Lowest level of a quantum-well structure with 200 meV barriers

In this cross-section the outer rectangles reach to infinity. The inner columns are 6 and 8 nm wide, and the inner rows, from the top, 4 and 5 nm high.

  1   [2]   3    4
  5   [6]  [7]  [8]
 [9] [10] [11]  12
 13   14  [15]  16

Brackets mark the well material, with V = 0 and effective mass m = 0.1. Elsewhere V = 200 meV and m = 0.1. Bound the lowest level E of −∇·c∇ + V in the plane, where c = (38.1/m) meV·nm², and its binding energy below the continuum of the quantum wells. Where is the coarse lower bound's slack?

Bounds, including those on the binding energy, are rounded outwards (lower ones down, upper ones up). Gaps and binding energies come from the printed bounds.

In meV and nm, c = 381.0 throughout. Motion along any one column or row costs at least that line's one-dimensional lowest level ε.

line | well widths | ε ≥
column 1, 5, 9, 13 | 5 nm | 59.9
column 2, 6, 10, 14 | unbounded | 0
column 3, 7, 11, 15 | unbounded | 0
column 4, 8, 12, 16 | 4 nm | 77.2
row 1, 2, 3, 4 | 6 nm | 47.6
row 5, 6, 7, 8 | unbounded | 0
row 9, 10, 11, 12 | unbounded | 0
row 13, 14, 15, 16 | 8 nm | 32

The outermost lines put the continuum's edge between 32.0016 and 32.0017. With ε as the potential along the other axis, and c throughout, the adiabatic bound is E ≥ 10.5 by columns and 15.0 by rows. Hard walls around an 8 nm strip give E ≤ 381.0×π²/64 ≤ 58.8, too high to show binding.

Hersch's method gives each shared border its own number p, and adds p∫ψ² over that border to the energy on one side and −p∫ψ² on the other, which changes nothing in total. Each rectangle then separates into intervals with these Robin coefficients at their ends (c∂ψ/∂n + pψ = 0), and E is at least the lowest rectangle's level. The table gives each interval's two coefficients and its ground state, with rounded constants and coordinates measured within the rectangle, and adds up the exact levels, each rounded down.

rectangle | x ends: ground state | y ends: ground state | level ≥
1 | (open, −254): exp(0.667x) | (−36, open): exp(−0.0945y) | 200 − 169.4 − 3.5 = 27.1
2 | (254, 128): sin(0.321x + 0.45) | (−70, open): exp(−0.184y) | 39.3 − 12.9 = 26.4
3 | (−128, 24): cosh(0.338(8−x) + 0.19) | (−222, open): exp(−0.583y) | 200 − 43.6 − 129.4 = 27.0
4 | (−24, open): exp(−0.0630x) | (−256, open): exp(−0.672y) | 200 − 1.6 − 172.1 = 26.3
5 | (open, −214): exp(0.562x) | (−132, 36): cosh(0.369(4−y) + 0.26) | 200 − 120.2 − 51.8 = 28.0
6 | (214, 12): sin(0.222x + 0.38) | (−20, 70): cos(0.140y + 0.36) | 18.8 + 7.4 = 26.2
7 | (−12, 110): sin(0.116(8−x) + 0.38) | (−22, 222): sin(0.236(4−y) + 0.39) | 5.0 + 21.3 = 26.3
8 | (−110, open): exp(−0.289x) | (86, 256): sin(0.392(4−y) + 0.53) | −31.8 + 58.4 = 26.6
9 | (open, −96): exp(0.252x) | (256, 132): sin(0.366y + 0.50) | −24.2 + 51.0 = 26.8
10 | (96, −30): sin(0.0817x + 0.31) | (170, 20): sin(0.252y + 0.51) | 2.5 + 24.2 = 26.7
11 | (30, 238): sin(0.203(8−x) + 0.31) | (36, 22): cos(0.168y − 0.51) | 15.7 + 10.7 = 26.4
12 | (−238, open): exp(−0.625x) | (14, −86): cosh(0.254y + 0.15) | 200 − 148.7 − 24.6 = 26.7
13 | (open, −20): exp(0.0525x) | (open, −256): exp(0.672y) | 200 − 1.1 − 172.1 = 26.8
14 | (20, −192): cosh(0.506x + 0.10) | (open, −170): exp(0.446y) | 200 − 97.5 − 75.9 = 26.6
15 | (192, 256): sin(0.280(8−x) + 0.39) | (open, −36): exp(0.0945y) | 29.8 − 3.5 = 26.3
16 | (−256, open): exp(−0.672x) | (open, −14): exp(0.0367y) | 200 − 172.1 − 0.6 = 27.3

Hence E ≥ 26.2, set by rectangle 6. Subdividing tightens this. Each row below uses the optimal p on its grid for the lower bound, and Rayleigh–Ritz with piecewise biquadratic functions for the upper one. Those end in exponential tails.

parts per inner side | per open side | numbers p | lower | upper | gap/binding | time
1 | 1 | 24 | 26.53 | 30.70 | 98% | 8 ms
2 | 2 | 112 | 27.34 | 28.01 | 16% | 30 ms
4 | 4 | 480 | 27.62 | 27.76 | 3.3% | 60 ms
8 | 8 | 1984 | 27.710 | 27.745 | 0.82% | 0.4 s
16 | 17 | 8580 | 27.7348 | 27.7433 | 0.20% | 1.8 s

It binds by 4.2583 to 4.2669 meV (the table divides by the first), where the adiabatic bound allows 17.1 and the certificate 5.9.

With undivided rectangles, the best p makes all 16 levels equal, and their Lagrange multipliers act as probabilities. On the best trial state the 16 inequalities have a total slack of 27.7433 − 26.53 ≈ 1.2. The shares, uncertified, are:

rectangle | multiplier | trial probability | slack
11 | 27.9% | 29.9% | 14.6%
15 | 24.1% | 22.6% | 14.1%
10 | 14.6% | 14.3% | 8.1%
7 | 12.7% | 13.7% | 5.5%
6 | 11.0% | 10.7% | 4.9%
2 | 4.3% | 3.3% | 5.2%
9 | 1.6% | 1.3% | 1.7%
14 | 1.0% | 1.3% | 26.8%
3 | 0.7% | 0.8% | 10.7%
8 | 0.7% | 0.6% | 1.4%
12 | 0.4% | 0.5% | 2.7%
5 | 0.3% | 0.3% | 2.5%
13 | 0.1% | 0.1% | 0.7%
4 | <0.1% | <0.1% | 0.5%
the other two together | 0.6% | 0.6% | 0.6%